42 electrons with spin and two valleys in a two-dimensional parabolic dot

N = 42 electrons with spin and two valleys have H = Σ½(pᵢ² + rᵢ²) + ΣV(rᵢⱼ) on ℝ², in oscillator units, with V = 10/r for each of 861 pair distances r. E is the ground-state energy.

Bounds are rounded outwards (lower ones down, upper ones up), and the constants in the Onsager bound in the safe direction. Gaps come from the printed numbers.

Filling shells gives 4 × 1 + 8 × 2 + 12 × 3 + 16 × 4 + 2 × 5 = 130 for V = 0, of which 129 is internal. Keeping fractions x of the internal kinetic energy and y of the trap leaves 129√(xy).

Tangent: convexity in r² gives 1/r ≥ 3/(2 × 7.55) − r²/(2 × 7.55³). Over 861 pairs that uses 42 × 10/7.55³ = 0.97591 of the trap, so E ≥ 1 + 129√0.02409 + 12915/7.55, at least 1731.61.

Pairs: give them 0.9 of the kinetic energy and 0.99 of the trap, as 1.8p²/42 + 0.99r²/84 + 10/r each. Its levels are certified to be at least 2.0351 if even and 2.0359 if odd, and the Young diagram [4¹⁰,2] allows the most even pairs, (861 − 139)/2 = 361. So E ≥ 1 + 129√(0.1 × 0.01) + 361 × 2.0351 + 500 × 2.0359 ≥ 1757.70. Giving them everything, as Hall and Post do, yields 1761.42, which is better.

Onsager: centre a countercharge 42 on the centre of mass, ρ = 0, with surface density ∝ √(10² − ρ²). In the plane its potential is at least 31.5π(1 − ρ²/200)/10, and its self-energy is 529.2π/10. Spreading each electron on a sphere of radius 10/√126 costs at most √126/10. As field energy is positive, ΣV + 0.989602 × ½Σρᵢ² ≥ 10 × (249.3796 − 47.1449) up to rounding, so E ≥ 1 + 129√0.010398 + 2022.3470, at least 2036.50.

From above, average the C(20, 2) determinants of least quanta at internal frequency Ω. By relative quanta q, with 1/r in units of √(πΩ/2):
q | pairs | ⟨1/r⟩ | product
0 | 311409/2432 | 1 | 128.046
1 | 18795/76 | 1/2 | 123.651
2 | 42525/304 | 1/2 | 69.942
3 | 54765/304 | 3/8 | 67.556
4 | 90765/1216 | 3/8 | 27.991
5 | 10425/152 | 5/16 | 21.433
6 | 2709/152 | 5/16 | 5.569
7 | 1365/304 | 35/128 | 1.228
8 | 189/2432 | 35/128 | 0.021
The sum is 445.437, so the energy is 1 + 64.5(Ω + 1/Ω) + 5582.725√Ω, and Ω = 0.08 gives E ≤ 2391.45.

Relative to the shift 2391.45 − 130, the gaps are 29% for the tangent, 28% for pairs and 16% for Onsager, so 2036.50 ≤ E ≤ 2391.45.

For other N:
N | free | tangent point | tangent bound | radius | Onsager | Ω | upper
21 | 47 | 6 | 533.66 | 7.95 | 581.22 | 0.09 | 736.49
41 | 125 | 7.45 | 1663.40 | 9.9 | 1950.37 | 0.08 | 2295.41
43 | 135 | 7.6 | 1802.39 | 10.1 | 2122.81 | 0.08 | 2488.96
84 | 364 | 9.45 | 5559.03 | 12.6 | 6896.85 | 0.07 | 7701.78